Choosing moments to bound the energy of the nonatetraenyl anion in the extended Hubbard model

The neutral parent is C₉H₁₁, with the SMILES [CH2]C=CC=CC=CC=C. Its nine carbons, numbered in that order, have one π orbital each, and the eight bonds are 1–2–…–9. The Hamiltonian is H = −t Σ hᵢⱼ + U Σ nᵢ↑nᵢ↓ + V Σ (nᵢ − 1)(nⱼ − 1), where hᵢⱼ = Σσ (c†ᵢσ cⱼσ + h.c.) hops along a bond. Here t = 1, U = 8 and V = 1.5 on the bonds, so energies are in units of t.

E₀ is the lowest energy of this finite lattice model with 10 π electrons. Which of 12 families of constraints raise a lower bound on it most cheaply?

Bounds are rounded outwards (lower ones down, upper ones up), and in the table of candidates, shares between 1.5% and 2% are rounded down. Unless stated otherwise, gaps and percentages come from the printed numbers.

The Hückel levels are ±1.902, ±1.618, ±1.176, ±0.618 and 0, so 10 free electrons close a shell below a gap of 0.618, at a total of −10.63. With the interaction, the best determinant found, which breaks spin symmetry with |n↑ − n↓| up to 0.95, gives E₀ ≤ 4.6080, and a Lanczos vector of spin 0 over 15,876 determinants gives E₀ ≤ 3.2332. Their difference, 1.3748, serves as the correlation energy.

A ground state makes the matrix ⟨A†B⟩ positive semidefinite for A, B in any list of operators, and has ⟨A†(Σnᵢ − 10)⟩ = 0, so the least ⟨H⟩ under these conditions is a lower bound. The first list has 1, cᵢσ, nᵢ, nᵢ↑nᵢ↓, cᵢ↑cᵢ↓, the spins Sᵢ and their adjoints. Averaging over spin rotations and the symmetry (1↔9, 2↔8, 3↔7, 4↔6) leaves 146 unknown moments, and the bound is −3.5947. No state has the optimal moments found. They make atom 1 empty, single and double with probabilities p₀ = 0.000, p₁ = 0.958 and p₂ = 0.042, for which Cauchy–Schwarz limits |⟨h₁₂⟩| to √(8p₁)(√p₀ + √p₂) = 0.57, yet they have 1.64.

At atom 2 the equations of motion are
  [c₂↑, H] = −c₁↑ − c₃↑ + 8n₂↓c₂↑ + φc₂↑,
  [n₂↓c₂↑, H] = 8n₂↓c₂↑ + φn₂↓c₂↑ − (n₂↓c₁↑ − S⁻₂c₁↓ + c†₁↓c₂↑c₂↓) − (n₂↓c₃↑ − S⁻₂c₃↓ + c†₃↓c₂↑c₂↓),
where φ = 1.5(n₁ − 1) + 1.5(n₃ − 1) is the potential of the other atoms.
They suggest some of these 12 candidates, each taken together with adjoints, spin-rotated images and i ↔ j:
- Hubbard operators: nᵢ↓cᵢ↑ on the 9 atoms
- spin-flip hops: c†ᵢ↑cⱼ↓ on the 8 bonds
- triplet pairs: cᵢ↑cⱼ↑ on the 8 bonds
- spin-dressed electrons: Sᶻᵢcⱼ↑ + S⁻ᵢcⱼ↓ on the 8 bonds
- charge-dressed electrons: nᵢcⱼ↑ on the 8 bonds
- pair-dressed holes: c†ⱼ↓cᵢ↑cᵢ↓ on the 8 bonds
- spin-3/2 operators: S⁺ᵢcⱼ↓ on the 8 bonds
- electron triples: cᵢ↑cᵢ↓cⱼ↑ on the 8 bonds
- distant charge dressings: nᵢcₖ↑ on the 7 pairs i, k two bonds apart
- distant pairs: cᵢσ cₖσ′ on the 7 pairs i, k two bonds apart
- three-site operators: the spin-½ parts of c†cc, one factor per atom, on the 7 connected triples
- four-site density matrices: ρ ⪰ 0 on the 6 connected sets of four

Each round tries every candidate left. The table gives the share of the remaining gap that it closes, and in brackets the moments that it adds. Of those that close at least 2% and a third of the round's largest share, the best per added moment is kept. A row ends when its family is kept, and too large means over 3500 moments. We stop after six rounds. Figures for sets whose bounds aren't printed use unrounded values.

candidate | round 1 | round 2 | round 3 | round 4 | round 5 | round 6
Hubbard operators | 62% (56)
spin-flip hops | 2% (68) | 0% (60) | 0% (60) | 7% (49) | 5% (49) | 0.1% (27)
triplet pairs | 0% (16) | 0% (16) | 0% (16) | 0% (12) | 0% (12) | 0% (6)
spin-dressed electrons | 0% (125) | 24% (169) | 40% (165)
charge-dressed electrons | 46% (125) | 50% (169) | 37% (161) | 32% (252)
pair-dressed holes | 43% (118) | 1.7% (166) | 20% (147) | 10% (231) | 26% (322) | 35% (493)
spin-3/2 operators | 0% (79) | 0% (71) | 0% (67) | 10% (45) | 10% (45) | 0% (42)
electron triples | 0.2% (79) | 41% (71)
distant charge dressings | 5% (103) | 29% (141) | 15% (141) | 1% (233) | 12% (278) | 16% (442)
distant pairs | 0% (56) | 0% (49) | 0% (49) | 6% (49) | 7% (49) | 0% (39)
three-site operators | 0% (480) | 3% (617) | 21% (595) | 29% (838) | 43% (995)
four-site density matrices | 98% (2498) | 95% (2466) | 91% (2428) | 89% (2356) | 85% (2257) | too large

round | added | moments | largest block | seconds for the kept set | E₀ ≥ | gap/correlation energy
1 | Hubbard operators | 202 | 10 | 0.03 | 0.6535 | 188%
2 | electron triples | 273 | 10 | 0.06 | 1.7200 | 110%
3 | spin-dressed electrons | 438 | 18 | 0.1 | 2.3278 | 66%
4 | charge-dressed electrons | 690 | 26 | 0.3 | 2.6174 | 45%
5 | three-site operators | 1685 | 47 | 2.2 | 2.8801 | 26%
6 | pair-dressed holes | 2178 | 55 | 4.1 | 3.0022 | 17%

The electron triples work together with the Hubbard operators: they raise the bound by 0.011 in round 1, but by 1.0665 in round 2. Once the Hubbard operators are in, the gain from pair-dressed holes falls from 2.909 to 0.045. Leaving one family out of the final set multiplies its gap by 2.3 (Hubbard operators), 1.02 (electron triples), 2.7 (spin-dressed electrons), 2.2 (charge-dressed electrons), 1.97 (three-site operators) and 1.53 (pair-dressed holes).

Here are some uncertified moments of the optima found, beside the symmetry-averaged trial state's. Spin correlations are left out where the energy needn't fix them yet.

moment | round 1 | round 2 | round 6 | trial state
⟨n₁⟩ | 1.062 | 1.089 | 1.064 | 1.052
⟨n₂⟩ | 1.128 | 1.093 | 1.082 | 1.066
⟨n₃⟩ | 1.129 | 1.122 | 1.137 | 1.149
⟨n₄⟩ | 1.123 | 1.130 | 1.135 | 1.135
⟨n₅⟩ | 1.115 | 1.133 | 1.163 | 1.198
⟨n₁↑n₁↓⟩ | 0.085 | 0.121 | 0.089 | 0.079
⟨n₂↑n₂↓⟩ | 0.178 | 0.161 | 0.132 | 0.116
⟨n₃↑n₃↓⟩ | 0.165 | 0.186 | 0.180 | 0.187
⟨n₄↑n₄↓⟩ | 0.169 | 0.196 | 0.183 | 0.186
⟨n₅↑n₅↓⟩ | 0.156 | 0.200 | 0.204 | 0.235
⟨h₁₂⟩ | 1.090 | 1.098 | 0.926 | 0.983
⟨h₂₃⟩ | 0.980 | 0.981 | 0.809 | 0.697
⟨h₃₄⟩ | 1.010 | 0.996 | 0.939 | 0.962
⟨h₄₅⟩ | 1.002 | 1.017 | 0.908 | 0.895
⟨S₁·S₂⟩ | – | – | −0.459 | −0.533
⟨S₂·S₃⟩ | – | – | −0.267 | −0.203
⟨S₃·S₄⟩ | – | – | −0.321 | −0.343
⟨S₄·S₅⟩ | – | – | −0.275 | −0.244

With the multipliers checked in interval arithmetic, the families kept give 3.0022 ≤ E₀ ≤ 3.2332. For other values of V, here is the bracket with the first list and Hubbard operators, and the share of it that one more family closes. Families that would need 1800 moments or more in the original model are left out.

V | 0 | 1 | 2 | 4 | 8
E₀ ≤ | 3.755 | 3.436 | 2.991 | 0.936 | −25.241
E₀ ≥ | 2.403 | 1.285 | −0.049 | −4.358 | −26.753
spin-flip hops | 0% | 0% | 0% | 0% | 4%
triplet pairs | 0% | 0% | 0% | 0% | 0%
spin-dressed electrons | 53% | 30% | 18% | 5% | 12%
charge-dressed electrons | 29% | 45% | 54% | 64% | 97%
pair-dressed holes | 4% | 2% | 1% | 1% | 14%
spin-3/2 operators | 0% | 0% | 0% | 0% | 0%
electron triples | 0% | 52% | 31% | 10% | 22%
distant charge dressings | 8% | 25% | 33% | 54% | 80%
distant pairs | 0% | 0% | 0% | 0% | 0%
three-site operators | 6% | 4% | 3% | 1% | 18%